The magnetization curve of the spin-(1, 1, ½) Heisenberg chain of edge-sharing pentagons

Each cell n ∈ ℤ has spins aₙ, bₙ and cₙ of lengths 1, 1 and ½ (ħ = 1), and

H = H₀ − h Sᶻ_total, with H₀ = Σₙ [aₙ·bₙ₊₁ + bₙ·cₙ + cₙ·aₙ₊₁ + 2 aₙ·bₙ].

Bound M, the ground state's Sᶻ per cell, for h ≥ 0.

Bounds on energies, M and h are rounded outwards (lower ones down, upper ones up). Widths come from the printed bounds.

Let e(h) be the ground-state energy per cell. At h = 3.6, the translates of

K = a₁·b₂ + b₁·c₁ + c₁·a₂ + a₁·b₁ + a₂·b₂ − 2 aᶻ₁ − 1.6 aᶻ₂ − 1.5 bᶻ₁ − 2.1 bᶻ₂ − 3.6 cᶻ₁

add up to H. The lowest sectors of K begin at −6.887 for total Sᶻ = ½ (35 states), −7.330 for 3/2 (26), −7.310 for 5/2 (14) and −6.571 for 7/2 (5). So e(3.6) ≥ −7.330.

Below, L ≤ e comes in the same way from clusters of up to seven spins, with the best added operator that cancels between translates. These are separate certificates, which are not printed, and L(3.6) = −7.246 improves on the bound from K. A matrix-product state with ⟨H₀⟩ ≤ ε and magnetization m (both rounded safely) gives e ≤ U = ε − hm, rounded up. Reversing all spins shows that M ≥ 0 for h > 0. A ground state at h is a trial state at h′, so (h′ − h)M ≤ U(h) − L(h′), and the best h′ on each side gives the last column. A cluster certificate proves M = 2.5 for h > 6.501.

h | ε | m | U | L | proved M
0 | −4.7758 | 0 | −4.7758 | −5.048 | within ±0.43
0.6 | −4.6453 | 0.376 | −4.8709 | −5.091 | 0 to 0.60
1.2 | −4.5491 | 0.5 | −5.1491 | −5.283 | 0.09 to 0.73
1.8 | −4.3221 | 0.6532 | −5.4978 | −5.585 | 0.35 to 0.87
2.4 | −3.9581 | 0.8258 | −5.94 | −6.018 | 0.59 to 1.05
3 | −3.4193 | 1.0249 | −6.494 | −6.565 | 0.79 to 1.26
3.6 | −2.6766 | 1.2495 | −7.1748 | −7.246 | 1.01 to 1.50
4.2 | −1.7082 | 1.5 | −8.0082 | −8.069 | 1.27 to 1.61
4.8 | −1.1583 | 1.6167 | −8.9184 | −8.97 | 1.41 to 1.85
5.4 | 0.0552 | 1.8553 | −9.9634 | −10.023 | 1.65 to 2.07
6 | 1.3295 | 2.0786 | −11.1421 | −11.202 | 1.86 to 2.27
6.6 | 4 | 2.5 | −12.5 | −12.5 | 2.5

The trial magnetization rises at every step of this grid until it saturates.

At h = 3, the rows 2.4 and 3.6 give (−6.018 + 6.494)/0.6 ≤ M ≤ (−6.494 + 7.246)/0.6. That interval depends on the cluster (a run of sites in the order a₁, b₁, c₁, a₂, …) as follows. The row a₁…b₂ beats the −7.330 of K on the same cluster, because K has only simple weights and no other added operator.

best of up to three clusters of each length, by the sum of both L | L(2.4) | L(3.6) | M(3) | width, as a part of saturation | time
a₁…b₂ | −6.082 | −7.291 | 0.68 to 1.33 | 26% | 0.3 s
a₁…c₂ | −6.064 | −7.284 | 0.71 to 1.32 | 24% | 0.7 s
first table (up to 7 spins) | −6.018 | −7.246 | 0.79 to 1.26 | 19% | 5 s

The rounded table can't prove an exactly flat plateau, but it limits how wide one can be. A state of magnetization M has ⟨H₀⟩ ≥ L + hM for every row of the first table. To be a ground state it must lie at or below every trial energy, which is possible only between the fields listed here for chosen values of M.

M | ⟨H₀⟩ ≥ | lowest h | highest h
1/2 | −4.683 | (−4.683 + 4.7758)/0.5 ≥ 0.18 | (−3.9581 + 4.683)/(0.8258 − 0.5) ≤ 2.23
3/2 | −1.769 | (−1.769 + 2.6766)/(1.5 − 1.2495) ≥ 3.62 | (0.0552 + 1.769)/(1.8553 − 1.5) ≤ 5.14